Forces and potentials from energy bounds for ¹Σg⁺, ³Σu⁺ and ¹Σu⁺ in Li₂⁴⁺ beside a charge −1 (line, R = 1.25 bohr)

Two electrons move in the continuum around fixed point charges: Li(1), X and Li(2) lie on a line in that order, with spacing R, where R = 1.25. In atomic units Ĥ = h₁ + h₂ + 1/r₁₂, with h = −∇²/2 − 3/r_Li(1) + 1/r_X − 3/r_Li(2). Energies omit the Coulomb energy among the centres, −2·3/1.25 + 9/2.5 = −1.2. The point group is D∞h, of whose rotations about the z axis only multiples of 45° are used to sort the states. In each of the sectors ¹Σg⁺ (totally symmetric), ³Σu⁺ (transforming like z) and ¹Σu⁺, the levels are E₀ ≤ E₁ ≤ …, with each multiplet counted once. What does an enclosure of E₀ prove about the exact state?

Bounds are rounded outwards (lower ones and ρ down, upper ones up), and the factor 2λ + 2c − s is rounded up. Relative widths come from the printed numbers.

Certified lower bounds on the levels of h include −4.920 (1σg), −4.888 (1σu), −1.786 (2σg) and −1.512 (2σu). Their sums bound the levels of Ĥ, as the repulsion is positive. Bazley's projection, 1/r₁₂ ≥ (Q r₁₂ Q)⁻¹ with Q spanned by the pairs of 31 orbitals, restores part of it:

sector | some low configurations without repulsion | Bazley's E₀ ≥ | Bazley's E₁ ≥
¹Σg⁺ | (1σg)² −9.840, (1σu)² −9.776, 1σg 2σg −6.706 | −9.414 | −8.245
³Σu⁺ | 1σg 1σu −9.808, 1σu 2σg −6.674, 1σg 2σu −6.432 | −9.413 | −6.203
¹Σu⁺ | 1σg 1σu −9.808, 1σu 2σg −6.674, 1σg 2σu −6.432 | −8.246 | −6.191

A normalized ψ of K correlated Gaussians has λ = ⟨Ĥ⟩ and r = (Ĥ − λ)ψ. Even with half its kinetic energy, h is certified to stay above −11.5. So with T the electrons' kinetic energy and any s > 0, Ĥ + c ≥ (T + s)/2 for c = 23 + s/2. Given ρ ≤ E₁ and μ ≥ ⟨r|(Ĥ + c)⁻¹|r⟩, the weighted Temple inequality bounds λ − E₀ by ε = μ(ρ + c)/(ρ − λ). Where Bazley's bound on E₀ is closer, ε is the distance to that. The part χ of ψ orthogonal to the exact state lies above ρ and has ⟨χ|Ĥ − E₀|χ⟩ ≤ ε, so ‖χ‖² ≤ b = ε/(ρ − λ) and ⟨χ|T|χ⟩ ≤ τ = 2ε + (2λ + 2c − s)b. By hydrogen's inequality ⟨χ|1/r|χ⟩ ≤ ‖χ‖‖∇χ‖, its 1/r₁₂ is at most √(bτ), and its Σ1/r over both electrons twice that. For an operator A ≥ 0, √⟨A⟩ obeys the triangle inequality, so the exact mean lies between the two values (√⟨ψ|A|ψ⟩ ± √⟨χ|A|χ⟩)², once the larger is divided by 1 − b. Each step is rounded outwards, with μ covering the rounding of λ, and each ± has one more unit in its last digit for the rounding of the root before it.

¹Σg⁺ has ρ = −8.245, s = 5 and c = 25.5. Some smaller bases give:

K | λ | μ | ε | b | τ | √(T in ψ) ± √τ | exact T
16 | −9.4109 | 0.00135 | 0.0031 | 0.00266 | 0.0785 | 2.992 ± 0.282 | [7.3, 10.8]
32 | −9.41149 | 0.000149 | 0.00221 | 0.00190 | 0.0561 | 2.991 ± 0.238 | [7.5, 10.5]
64 | −9.411543 | 1.08×10⁻⁵ | 0.000160 | 0.000138 | 0.00408 | 2.9913 ± 0.0640 | [8.56, 9.34]

At K = 128 (11 s), λ = −9.4115468 and μ = 8.39×10⁻⁷. Rounding up, ε = 0.0000125, b = 0.0000125/1.1665468 = 1.08×10⁻⁵, τ = 2·0.0000125 + 27.18·1.08×10⁻⁵ = 0.000319 and √(bτ) = 5.87×10⁻⁵.

A | mean in ψ | its root ± √(bound in χ) | exact mean | relative width
T | 8.94796 | 2.9913 ± 0.0180 | [8.84, 9.06] | 2.5%
1/r₁₂ | 0.395644 | 0.62900 ± 0.00768 | [0.386, 0.406] | 5.1%
Σ1/r_Li(1) | 3.38813 | 1.8407 ± 0.0110 | [3.347, 3.429] | 2.4%
Σ1/r_X | 1.57363 | 1.2544 ± 0.0110 | [1.546, 1.602] | 3.6%

³Σu⁺ has ρ = −6.203, s = 5 and c = 25.5. Some smaller bases give:

K | λ | μ | ε | b | τ | √(T in ψ) ± √τ | exact T
16 | −9.41023 | 0.000965 | 0.00277 | 0.000864 | 0.0291 | 2.993 ± 0.172 | [7.9, 10.1]
32 | −9.410569 | 8.76×10⁻⁵ | 0.000528 | 0.000165 | 0.00555 | 2.9933 ± 0.0746 | [8.51, 9.42]
64 | −9.4105997 | 4.91×10⁻⁶ | 0.0000296 | 9.23×10⁻⁶ | 0.000311 | 2.9933 ± 0.0178 | [8.85, 9.07]

At K = 128 (12 s), λ = −9.41060119 and μ = 6.87×10⁻⁷. Rounding up, ε = 0.00000414, b = 0.00000414/3.20760119 = 1.30×10⁻⁶, τ = 2·0.00000414 + 27.18·1.30×10⁻⁶ = 4.37×10⁻⁵ and √(bτ) = 7.54×10⁻⁶.

A | mean in ψ | its root ± √(bound in χ) | exact mean | relative width
T | 8.959617 | 2.99326 ± 0.00663 | [8.919, 9.000] | 0.90%
1/r₁₂ | 0.394784 | 0.62832 ± 0.00276 | [0.3913, 0.3983] | 1.8%
Σ1/r_Li(1) | 3.389627 | 1.84109 ± 0.00390 | [3.375, 3.404] | 0.86%
Σ1/r_X | 1.572762 | 1.25410 ± 0.00390 | [1.563, 1.583] | 1.3%

¹Σu⁺ has ρ = −6.191, s = 5 and c = 25.5. Some smaller bases give:

K | λ | μ | ε | b | τ | √(T in ψ) ± √τ | exact T
16 | −8.0936 | 0.00293 | 0.0298 | 0.0157 | 0.528 | 2.688 ± 0.728 | [3.8, 11.9]
32 | −8.09475 | 0.000410 | 0.00416 | 0.00219 | 0.0737 | 2.687 ± 0.273 | [5.8, 8.8]
64 | −8.094899 | 3.51×10⁻⁵ | 0.000356 | 0.000187 | 0.00629 | 2.6874 ± 0.0795 | [6.80, 7.66]

At K = 128 (9.8 s), λ = −8.0949118 and μ = 2.10×10⁻⁶. Rounding up, ε = 0.0000213, b = 0.0000213/1.9039118 = 1.12×10⁻⁵, τ = 2·0.0000213 + 29.82·1.12×10⁻⁵ = 0.000377 and √(bτ) = 6.50×10⁻⁵.

A | mean in ψ | its root ± √(bound in χ) | exact mean | relative width
T | 7.22204 | 2.6874 ± 0.0196 | [7.11, 7.33] | 3.0%
1/r₁₂ | 1.555368 | 1.24714 ± 0.00808 | [1.535, 1.576] | 2.6%
Σ1/r_Li(1) | 3.07384 | 1.7532 ± 0.0116 | [3.033, 3.115] | 2.7%
Σ1/r_X | 1.57071 | 1.2533 ± 0.0116 | [1.541, 1.600] | 3.8%

The total energy E is E₀ ∈ [λ − ε, λ] plus the centres' own −1.2. The virial theorem gives the force on a uniform stretch, −R dE/dR = E + ⟨T⟩:

state | E | E + ⟨T⟩ | dE/dR | the frame tends to
¹Σg⁺ | [−10.6116, −10.6115] | [−1.7716, −1.5515] | [1.24, 1.42] | shrink
³Σu⁺ | [−10.6107, −10.6106] | [−1.6917, −1.6106] | [1.288, 1.354] | shrink
¹Σu⁺ | [−9.2950, −9.2949] | [−2.1850, −1.9649] | [1.57, 1.75] | shrink

The exact means are ordered (with overlapping ones in braces) as follows.
T: ¹Σu⁺ < {¹Σg⁺, ³Σu⁺}
1/r₁₂: {¹Σg⁺, ³Σu⁺} < ¹Σu⁺
Σ1/r_Li(1): ¹Σu⁺ < {¹Σg⁺, ³Σu⁺}
Σ1/r_X: {¹Σu⁺, ¹Σg⁺, ³Σu⁺}